A two-dimensional exciton near a dielectric interface in a magnetic field

At the distance d = 0.25 begins a medium with 9 times the permittivity, so v = 1/r − 0.8/√(r² + 0.25). In excitonic units the relative motion in the continuum plane has H = −½∇² + V, with V = −v + 0.005r² for equal masses and zero pseudomomentum in a field B = 0.2. Enclose E, the lowest level with angular momentum m = 2.

Bounds are rounded outwards (lower ones down, upper ones up), and coefficients so as to raise the parabola. Gaps and percentages come from the printed numbers.

On radial functions, with measure r dr, H = −½(d²/dr² + (1/r)d/dr) + 2/r² + V. Near 0, v ≈ 1/r − 1.6, and far out v ≈ 0.2/r + 0.1/r³. Since V ≥ −1/r, the Coulomb level with no nodes, n = 5/2, gives E ≥ −1²/(2·2.5²) = −2/25. V is concave in r², so it lies below the parabola −0.0594 + 0.005751r² that touches at r = 5.2. Its frequency is ω = √0.011502, so E ≤ −0.0594 + 3ω ≤ 0.2624.

The positive function ψ = r² (r + 280)^(2800) exp(−10.4r) has
  Hψ/ψ = V − 54.08 + 1/r + 29145/(r + 280) − 3918600/(r + 280)².
Interval arithmetic shows that this exceeds 0.223 everywhere, so by Barta's theorem E does too.
Some values, each from the unrounded v:
r | r·v | V | parabola | Hψ/ψ
0.2 | 0.703 | −3.51 | −0.0592 | 1.51
0.5 | 0.434 | −0.867 | −0.0580 | 1.15
1 | 0.284 | −0.279 | −0.0536 | 0.732
3 | 0.211 | −0.0253 | −0.00764 | 0.286
4 | 0.206 | 0.0285 | 0.0326 | 0.238
5 | 0.204 | 0.0842 | 0.0844 | 0.224
8 | 0.202 | 0.295 | 0.309 | 0.294
10 | 0.201 | 0.480 | 0.516 | 0.405
30 | 0.200 | 4.49 | 5.12 | 3.69

Temple's E ≥ ⟨H⟩ − variance/(ρ − ⟨H⟩) needs a floor ρ under all but one level of m = 2. Counting nodes in a staircase below V gives ρ = 0.452. The trial φ = r² (1 + 0.3r)exp(−0.7r) has Hφ = r² (0.19 − 0.0735r)exp(−0.7r) + (V + 1/r)φ, so ⟨H⟩ ≈ 0.165909 − 0.048243 + 0.150676 = 0.268342, the first term being kinetic, with variance 0.006684. Subtracting 0.006684/0.1837 gives E ≥ 0.231.

Lehmann's and Ritz's bounds from r² (1 + (α − 0.4)r)exp(−αr), with a geometric sequence of α chosen afresh in each row. The moments (uncertified) are Ritz's, and the variance is that of the mixture with the highest Temple bound. Gaps are relative to the last ⟨v⟩.
functions | first α | ratio | ⟨r⟩ | ⟨v⟩ | variance | lower | upper | gap/⟨v⟩ | seconds, given the α
1 | 0.7 | – | 5.12 | 0.0482 | 0.0067 | 0.231 | 0.269 | 0.83 | 0.004
2 | 0.88 | 1.2 | 5.06 | 0.0461 | 0.0014 | 0.2514 | 0.2578 | 0.14 | 0.007
3 | 1 | 1.2 | 5.01 | 0.0462 | 8.3e-4 | 0.2533 | 0.2563 | 0.066 | 0.007
5 | 0.7 | 1.3 | 5.03 | 0.0459 | 1.8e-4 | 0.25491 | 0.25556 | 0.014 | 0.009
8 | 0.7 | 1.2 | 5.03 | 0.0458 | 1.7e-5 | 0.255399 | 0.255434 | 7.6e-4 | 0.01
12 | 0.6 | 1.2 | 5.03 | 0.0458 | 7.7e-7 | 0.2554277 | 0.2554305 | 6.1e-5 | 0.02
17 | 0.4 | 1.2 | 5.03 | 0.0458 | 5.4e-8 | 0.25542999 | 0.25543025 | 5.7e-6 | 0.03

So 0.25542999 ≤ E ≤ 0.25543025. Half of the variance comes from r < 4.5 with one function, and from r < 16 with 17. Relative to ⟨v⟩, the earlier lower bounds fall short of the best upper one by 732% (Coulomb) and 71% (Barta).

Varying d:
d | parabola | lower | upper
0.0875 | 0.2629 | 0.256832 | 0.256836
0.175 | 0.2627 | 0.256238 | 0.256241
0.25 | 0.2624 | 0.255429 | 0.255431
0.35 | 0.2617 | 0.253941 | 0.253945
0.7 | 0.2579 | 0.245691 | 0.245694